Two-electron density-matrix bounds for HBSe, (10e, 9o)

The model geometry is linear, with these bond lengths in Å: B–Se 1.73; B–H 1.19. H is the Coulomb Hamiltonian of 10 electrons in the 9 natural orbitals of a ¹A₁ CASSCF/def2-SVP solution, with 15 inner orbitals (8 a₁, 1 a₂, 3 b₁, 3 b₂) kept full. This finite model is defined by its integrals in double precision, and its lower bounds say nothing about the continuum.

Orbitals (C2v labels; main atomic weights):
1 (a₁): mainly s (σ); Se 4s 82%, B 2p 10%
2 (a₁): σ(B–H); H 1s 47%, B 2p 31%
3 (a₁): σ(B–Se); Se 4p 65%, B 2s 18%
4 (b₁), 5 (b₂): π(B–Se); Se 4p 73%, B 2p 26%
6 (b₁), 7 (b₂): π*(B–Se); B 2p 67%, Se 4p 26%
8 (a₁): σ*(B–Se); B 2s 42%, Se 4p 28%
9 (a₁): σ*(B–H); H 1s 44%, B 2p 34%

The determinant Φ with occupations |222220000⟩ lies at −2424.7949 hartree. E is H's lowest singlet eigenvalue, in millihartree (mEh) from there, and −E will be called the correlation energy. How closely does each positivity condition bound E, and what does it forbid?

Energy bounds are rounded outwards (lower ones down, upper ones up). The gaps and percentages that follow come from the printed numbers, and are rounded down where marked ≥.

⟨H⟩ is linear in the one- and two-electron density matrices (the moments), so its minimum under conditions that every state obeys is a lower bound, here certified in interval arithmetic. The minimizing moments are called the optimum. With annihilators a, occupations n = a†a and their total N, ⟨B†B⟩ ≥ 0 for any linear combination B of monomials aa (D), a†a† (Q) or a†a (G). For aaa (T1) or a†aa (T2), the three-electron terms cancel in ⟨B†B + BB†⟩ ≥ 0. The moments are spin-invariant, and obey the sum rules ⟨X(N − 10)⟩ = ⟨XS_z⟩ = 0 for X = 1 or a†a. So the 10 electrons form 15 singlet and 30 triplet pairs, and the 8 holes 10 and 18. The 570 distinct moments fill blocks of these sizes.
operators | A₁ | A₂ | B₁ | B₂
D, Q, spin 0 | 21 | 4 | 10 | 10
D, Q, spin 1 | 12 | 4 | 10 | 10
G, spin 0 | 33 | 8 | 20 | 20
G, spin 1 | 33 | 8 | 20 | 20
T1, spin 1/2 | 80 | 40 | 60 | 60
T1, spin 3/2 | 20 | 20 | 22 | 22
T2, spin 1/2 | 245 | 120 | 182 | 182
T2, spin 3/2 | 100 | 60 | 82 | 82

H couples Φ by V = 134 mEh to a function with occupations |222111100⟩ that lies Δ = 781 above it, so those two alone reach about Δ/2 − √(V² + Δ²/4) = −22. Full CI (1,436 ¹A₁ functions) gives a state Ψ with the leading weights |222220000⟩ 0.925, |222111100⟩ 0.014, |222022000⟩ 0.010, |222200200⟩ 0.010, |221121010⟩ 0.0072, |221210110⟩ 0.0072 and occupations 1.996, 1.979, 1.966, 1.951, 1.951, 0.055, 0.055, 0.031, 0.017. Ψ proves E ≤ −93.358 and is numerically exact, so a lower bound's gap to that is its own slack. Among cheaper upper bounds, CISD (78 functions) gives −85.6, CISDT (298 functions) gives −87.9 and CISDTQ (751 functions) gives −92.92.

In the ladder, Pauli caps each spin orbital at one electron. An eigenvalue is the least value of a condition's mean square over B with coefficients of norm 1, and the last column has those below −10⁻⁵ of the next two conditions, at each optimum.
conditions | E ≥ | gap | gap over −E | seconds | eigenvalues
D | −6260 | 6166.642 | 6605% | 0.2 | Q −3.9, G −20
D+Pauli | −3947 | 3853.642 | 4128% | 0.2 | Q −1.0, G −7.3
DQ | −572 | 478.642 | 513% | 0.2 | G −1.6, T1 −0.32
DG | −122.1 | 28.742 | 31% | 0.3 | Q −0.060, T1 −0.056
DQG | −107.27 | 13.912 | 15% | 0.4 | T1 −0.0090, T2 −0.014
DQG+T1 | −99.04 | 5.682 | 6.1% | 0.7 | T2 −0.0030
DQG+T2 | −93.898 | 0.540 | 0.58% | 4.7 | –
DQG+T1+T2 | −93.898 | 0.540 | 0.58% | 5.4 | –

D alone lets orbital 2 [σ(B–H)] hold 4.76 electrons, and Pauli closes 38% of the D gap.

The D+Pauli optimum violates Q, for example on orbital 2 [σ(B–H)]. For B = a†₂↑a†₂↓, B†B = (1−n₂↑)(1−n₂↓) = 1 − n₂↑ − n₂↓ + n₂↑n₂↓ has the mean 0.009 in Ψ, but −0.941 in that optimum. In all, Q closes 88% of the D+Pauli gap. Imposing this inequality alone gives E ≥ −3623, or 9.6% of the gain from Q.

The DQ optimum violates G, for example on orbitals 8 [σ*(B–Se)] and 9 [σ*(B–H)]. For B = a†₈↑a₉↑, B†B = (1−n₈↑)n₉↑ = n₉↑ − n₈↑n₉↑ has the mean 0.008 in Ψ, but −0.094 in that optimum. In all, G closes 97% of the DQ gap. Imposing this inequality alone gives E ≥ −569, or 0.6% of the gain from G. All of G on these 2 orbitals gives E ≥ −567, or 1.1% of that gain.

The DG optimum violates Q, for example on orbitals 4, 5 [π(B–Se)]. Take B₁ = a†₅↑a†₅↓ and B₂ = a†₄↑a†₄↓.
rounded mean of | Ψ | DG
B₁†B₁ = (1−n₅↑)(1−n₅↓) = 1 − n₅↑ − n₅↓ + n₅↑n₅↓ | 0.012 | 0.010
B₂†B₂ = (1−n₄↑)(1−n₄↓) = 1 − n₄↑ − n₄↓ + n₄↑n₄↓ | 0.012 | 0.010
B₁†B₂ = a₅↓a₅↑a†₄↑a†₄↓ = a†₄↑a†₄↓a₅↓a₅↑ | 0.002 | −0.018
In the last column the cross term's size exceeds the Cauchy–Schwarz limit √(0.010×0.010) = 0.010. For B = B₁ + B₂, ⟨B†B⟩ = 0.010 + 0.010 − 2×0.018 = −0.016, against 0.028 in Ψ. In all, Q closes 52% of the DG gap. Imposing this 2×2 block alone gives E ≥ −121.9, or 1.3% of the gain from Q. All of Q on these 2 orbitals gives E ≥ −121.8, or 2.0% of that gain.

The DQG optimum violates T1, for example on orbitals 2 [σ(B–H)], 3 [σ(B–Se)], 8 [σ*(B–Se)] and 9 [σ*(B–H)]. Take B₁ = a₉↑a₈↑a₃↑ and B₂ = a₉↑a₈↑a₂↑ (braces are anticommutators).
rounded mean of | Ψ | DQG
{B₁†, B₁} = n₃↑n₈↑n₉↑ + (1−n₃↑)(1−n₈↑)(1−n₉↑) = 1 − n₃↑ − n₈↑ − n₉↑ + n₃↑n₈↑ + n₃↑n₉↑ + n₈↑n₉↑ | 0.0048 | 0.0018
{B₂†, B₂} = n₂↑n₈↑n₉↑ + (1−n₂↑)(1−n₈↑)(1−n₉↑) | 0.0010 | −0.0001
{B₁†, B₂} = [n₈↑n₉↑ − (1−n₈↑)(1−n₉↑)]a†₃↑a₂↑ = −(1 − n₈↑ − n₉↑)a†₃↑a₂↑ | 0.0017 | 0.0031
The last column's −0.0001 for B₂ is already impossible, and the cross term makes it worse. For B = B₁ − B₂, ⟨B†B + BB†⟩ = 0.0018 − 0.0001 − 2×0.0031 = −0.0045, against 0.0024 in Ψ. In all, T1 closes 59% of the DQG gap. Imposing this 2×2 block alone gives E ≥ −107.03, or 2.9% of the gain from T1. All of T1 on these 4 orbitals gives E ≥ −106.14, or 14% of that gain.

The DQG optimum violates T2, for example on orbitals 4, 5 [π(B–Se)] and 6 [π*(B–Se)]. Take B₁ = a†₅↓a₅↑a₄↑ and B₂ = a†₆↓a₆↑a₄↑.
rounded mean of | Ψ | DQG
{B₁†, B₁} = n₄↑n₅↑(1−n₅↓) + (1−n₄↑)(1−n₅↑)n₅↓ = n₅↓ + n₄↑n₅↑ − n₄↑n₅↓ − n₅↑n₅↓ | 0.0093 | 0.0066
{B₂†, B₂} = n₄↑n₆↑(1−n₆↓) + (1−n₄↑)(1−n₆↑)n₆↓ | 0.0023 | 0.0017
{B₁†, B₂} = [n₄↑ + (1−n₄↑)]a†₅↑a†₆↓a₆↑a₅↓ = a†₅↑a†₆↓a₆↑a₅↓ | 0.0022 | 0.0049
In the last column the cross term's size exceeds the Cauchy–Schwarz limit √(0.0066×0.0017) = 0.0033. For B = B₁ − 2B₂, ⟨B†B + BB†⟩ = 0.0066 + 4×0.0017 − 4×0.0049 = −0.0062, against 0.0097 in Ψ. In all, T2 closes 96% of the DQG gap. Imposing this 2×2 block alone gains next to nothing. All of T2 on these 3 orbitals gains next to nothing.

The DQG+T1 optimum violates T2, for example on orbitals 1 [mainly s (σ)], 3 [σ(B–Se)], 4 [π(B–Se)], 6 [π*(B–Se)] and 8 [σ*(B–Se)]. Take B₁ = a†₁↓a₈↑a₄↑, B₂ = a†₁↓a₆↑a₃↑ and B₃ = a†₁↓a₄↑a₁↑.
rounded mean of | Ψ | DQG+T1
{B₁†, B₁} = (1−n₁↓)n₄↑n₈↑ + n₁↓(1−n₄↑)(1−n₈↑) = n₁↓ − n₁↓n₄↑ − n₁↓n₈↑ + n₄↑n₈↑ | 0.02235 | 0.02472
{B₂†, B₂} = (1−n₁↓)n₃↑n₆↑ + n₁↓(1−n₃↑)(1−n₆↑) | 0.01257 | 0.01354
{B₃†, B₃} = n₁↑(1−n₁↓)n₄↑ + (1−n₁↑)n₁↓(1−n₄↑) | 0.00067 | 0.00010
{B₁†, B₂} = [(1−n₁↓) + n₁↓]a†₄↑a†₈↑a₆↑a₃↑ = a†₄↑a†₈↑a₆↑a₃↑ | −0.01294 | −0.01442
{B₁†, B₃} = −[(1−n₁↓)n₄↑ − n₁↓(1−n₄↑)]a†₈↑a₁↑ = (n₁↓ − n₄↑)a†₈↑a₁↑ | 0.00034 | 0.00017
{B₂†, B₃} = [(1−n₁↓) + n₁↓]a†₃↑a†₆↑a₄↑a₁↑ = a†₃↑a†₆↑a₄↑a₁↑ | −0.00043 | −0.00108
For B = B₁ + 2B₂ + 9B₃, the last column gives ⟨B†B + BB†⟩ = 0.02472 + 4×0.01354 + 81×0.00010 − 4×0.01442 + 18×0.00017 − 36×0.00108 = −0.00652, against 0.06578 in Ψ. In all, T2 closes 90% of the DQG+T1 gap. Imposing this 3×3 block alone gains next to nothing. All of T2 on these 5 orbitals gives E ≥ −98.91, or 2.5% of the gain from T2.

The optima's moments, here and above, are uncertified. In this selection, n with no arrow counts both spins, and S is an orbital's spin.
rounded mean of | Ψ | DQG+T1+T2 | DQG+T1 | DQG | DQ
n₁ | 1.996 | 1.996 | 1.995 | 1.994 | 1.931
n₂ | 1.979 | 1.979 | 1.975 | 1.974 | 1.796
n₃ | 1.966 | 1.965 | 1.964 | 1.961 | 1.696
n₄, n₅ | 1.951 | 1.949 | 1.945 | 1.940 | 1.675
n₆, n₇ | 0.055 | 0.056 | 0.062 | 0.066 | 0.351
n₈ | 0.031 | 0.031 | 0.034 | 0.037 | 0.315
n₉ | 0.017 | 0.017 | 0.018 | 0.022 | 0.210
a†₆↑a†₆↓a₄↓a₄↑ | −0.103 | −0.104 | −0.107 | −0.110 | −0.388
a†₉↑a†₉↓a₂↓a₂↑ | −0.068 | −0.068 | −0.069 | −0.075 | −0.111
a†₈↑a†₈↓a₃↓a₃↑ | −0.050 | −0.050 | −0.050 | −0.042 | −0.235
S₄·S₆ | −0.016 | −0.015 | −0.017 | −0.014 | −0.009
S₃·S₈ | −0.011 | −0.011 | −0.011 | −0.011 | −0.009

So −93.898 ≤ E ≤ −93.358. CISD provably holds at least 85.6/107.27 ≥ 79.7% of the correlation energy by DQG, and 85.6/93.898 ≥ 91.1% by DQG+T1+T2.